Two electrons in an oblate quantum dot

Two electrons in a trap with frequencies 1, 1 and 3 have the relative Hamiltonian H = p² + ¼[x² + y² + 9z²] + λ/r on ℝ³, in oscillator units, with λ = 20. E₁ ≤ E₂ ≤ … are its singlet levels that are odd in z, with angular momentum 1 about that axis.

Bounds, including ρ, are rounded outwards (lower ones down, upper ones up). Gaps come from the printed numbers.

At λ = 0, the levels 3(i + ½) + (j + 1), with i odd and j = 1, 3, …, begin with 6.5 at (1, 1), 8.5 at (1, 3), 10.5 at (1, 5), 12.5 at (1, 7), 12.5 at (3, 1), 14.5 at (1, 9), 14.5 at (3, 3) and 16.5 at (1, 11). The tangent 20/r ≥ 30/3.57 − 10r²/3.57³ takes 0.8791 off each squared trap frequency, leaving modes 2.8497 and 0.3477. So E₁ ≥ 13.373 from 8.4034 + 1.5 × 2.8497 + 2 × 0.3477 and E₂ ≥ 14.068 from 8.4034 + 1.5 × 2.8497 + 4 × 0.3477.

Trial functions are rᵏ Y(l, m = 1) exp(−0.425r²), with θ the angle from the z axis and |l| ≤ k ≤ D. H sends rᵏ to [l(l + 1) − k(k + 1)]rᵏ⁻² + λrᵏ⁻¹ + (1.7k + 2.55)rᵏ + (−0.4725 + 2 cos²θ)rᵏ⁺², and between l = 2, 4 and 6, cos²θ has diagonal 3/7, 37/77, 27/55 and couplings √(8/147) and √(280/4719).

Levels rise with λ, and if Eₙ₊₁ ≥ ρ, a state with mean η < ρ and variance σ² proves Eₙ ≥ η − σ²/(ρ − η). So start from E₈ ≥ 16.5, and raise λ while the Ritz value of E₇ (D = 28) stays under that.
λ | Ritz values just below η | η − σ²/(ρ − η) | from here on
5 | 12.39, 14.24, 14.62, 16.11 | 16.4020 − 0.00032/(16.5 − 16.4020) | E₇ ≥ 16.398
5.5 | 10.77, 12.57, 14.40, 14.82 | 16.2659 − 0.0028/(16.398 − 16.2659) | E₆ ≥ 16.244
9 | 10.38, 12.08, 13.81, 15.57 | 16.1220 − (3.0×10⁻⁵)/(16.244 − 16.1220) | E₅ ≥ 16.121
10.5 | 10.92, 12.61, 14.33 | 16.0634 − 0.00076/(16.121 − 16.0634) | E₄ ≥ 16.05
15.5 | 12.58, 14.26 | 15.9516 − 0.00019/(16.05 − 15.9516) | E₃ ≥ 15.949

At λ = 20, take ρ = 15.949. On the lowest two Ritz vectors, each negative eigenvalue μ of H − ρ against (H − ρ)² gives one of Lehmann's lower bounds ρ + 1/μ, from E₂ down. E₁'s gap is relative to its Coulomb shift 7.44.
D | functions | E₂ | E₁ | σ² for E₁ | gap | time
4 | 4 | [−36.16, 20.83] | ≤ 15.842 | 5.7 | – | 6 ms
6 | 9 | [12.78, 18.14] | ≤ 14.734 | 3.4 | – | 8 ms
8 | 16 | [13.73, 16.84] | ≤ 14.244 | 1.9 | – | 10 ms
12 | 36 | [13.96, 15.84] | [−1.47, 13.97] | 0.34 | 208% | 20 ms
16 | 64 | [14.60, 15.65] | [13.910, 13.942] | 0.025 | 0.43% | 30 ms
24 | 144 | [15.6179, 15.6209] | [13.940164, 13.940178] | 2.6×10⁻⁵ | 0.00019% | 90 ms
32 | 256 | [15.6208270, 15.6208290] | [13.940176883, 13.940176889] | 9.4×10⁻⁹ | 8.1×10⁻⁸% | 0.19 s
For E₁ alone, ρ = 14.068 would have served too. E₁'s trial state has weights 0.3058, 0.3794, 0.2112, 0.0766, 0.0211, 0.0048, 0.0009, 0.0002 in l = 2, 4, 6, 8, 10, 12, 14, 16, and under 0.0001 in each other l.